Quantum Max Cut on a tree with 10 vertices

On 10 qubits, hᵢⱼ = (1 − SWAPᵢⱼ)/2 projects on a singlet. Bound the top eigenvalue λ of Σ hᵢⱼ over the 9 edges 1–2, 2–3, 3–4, 3–9, 5–6, 6–7, 6–10, 7–8, 9–10.

Bounds are rounded outwards (lower ones down, upper ones up). Percentages come from the printed bounds, and the share of λ that the matching achieves is rounded down.

Any state's score bounds λ from below. A maximum cut, {1,3,5,7,10} | {2,4,6,8,9}, takes every edge, and scores 9/2 as a product state. Singlets on the matching 1–2, 3–4, 5–6, 7–8, 9–10 leave 1/4 on the other edges, and score 5 + 4/4 = 6.

From above, a star of d edges has Σh ≤ (d+1)/2, so the positive parts of 2⟨h⟩ − 1 form a fractional matching. Its dual, yᵢ + yⱼ ≥ 1 with y = 1 on {1,3,5,7,10} (0 elsewhere), gives λ ≤ (9 + 5)/2 = 7.

Squares of Hermitian operators are nonnegative, and expand by h² = h and {hᵢⱼ, hᵢₖ} = (hᵢⱼ + hᵢₖ − hⱼₖ)/2. Images are under (1 8)(2 7)(3 6)(4 5)(9 10).
  (8 − 7h₁,₂ − 3h₂,₃)² = 64 − 52.5h₁,₂ − 28.5h₂,₃ − 10.5h₁,₃, weight 7, 2 images
  (7 − 2h₂,₃ − 5h₃,₄ − 3h₃,₉)² = 49 − 16h₂,₃ − 32.5h₃,₄ − 22.5h₃,₉ − 5h₂,₄ − 3h₂,₉ − 7.5h₄,₉, weight 12, 2 images
  (7 − 3h₃,₉ − 6h₉,₁₀)² = 49 − 24h₃,₉ − 39h₉,₁₀ − 9h₃,₁₀, weight 5, 2 images
The weighted sum is ≥ 0, with constant 2×7×64 + 2×12×49 + 2×5×49 = 2562. Dropping non-edges, each coefficient of −h should reach 390:
  1–2, 7–8: 7×52.5 = 367.5, short by 22.5 each
  2–3, 6–7: 7×28.5 + 12×16 = 391.5
  3–4, 5–6: 12×32.5 = 390
  3–9, 6–10: 12×22.5 + 5×24 = 390
  9–10: 2×5×39 = 390
Since h ≤ 1, λ ≤ (2562 + 45)/390 < 6.6847.

Diagonalization certifies 6.45967 ≤ λ ≤ 6.45968. Measured from the lower end, the stars are 8.4% off and these squares 3.5%. At level k of a hierarchy, a semidefinite program finds the best sum of squares of degree-k polynomials in Paulis or swaps:
  Pauli level 1 (25 moments): λ ≤ 9.0001, 39% off
  swap level 1 (355 moments, 0.1 s): λ ≤ 6.4768, 0.27% off
  Pauli level 2 (355 moments, 0.2 s): λ ≤ 6.46027, 0.0093% off
  swap level 1 plus products of two edges (620 moments, 0.3 s): λ ≤ 6.45968, <0.001% off

Uncertified ⟨h⟩ at swap level 1 (in brackets, the top eigenstate), for one edge of each symmetry class: 0.94 (0.94) on 1–2, 0.49 (0.48) on 2–3, 0.86 (0.87) on 3–4, 0.53 (0.51) on 3–9, 0.87 (0.87) on 9–10. The relaxation puts 4.006 on the 10 pairs within {1,2,3,4,9}, where a total spin ≥ 1/2 allows (5 − 1)(5 + 3)/8 = 4. That constraint with its symmetry images gives 6.4755, closing 8% of the gap.

Total spin 5 scores 0. For each lower total spin S, the top eigenvalue, and its bound from swap level 1 with ⟨hS²⟩ = S(S+1)⟨h⟩ imposed:
  S = 4, irrep [9,1], dimension 10 − 1 = 9: x/2 ≈ 2.223, where x⁴ − 8x³ + 18x² − 10x + 1 = 0; bound 2.232
  S = 3, irrep [8,2], dimension 45 − 10 = 35: 4.280; bound 4.331
  S = 2, irrep [7,3], dimension 120 − 45 = 75: 5.273; bound 5.486
  S = 1, irrep [6,4], dimension 210 − 120 = 90: 6.013; bound 6.217
  S = 0, irrep [5,5], dimension 252 − 210 = 42: 6.460; bound 6.476
Only S = 0 has a bound reaching λ.

By the printed squares alone, the matching achieves 6/6.6847 ≥ 89.7% of λ.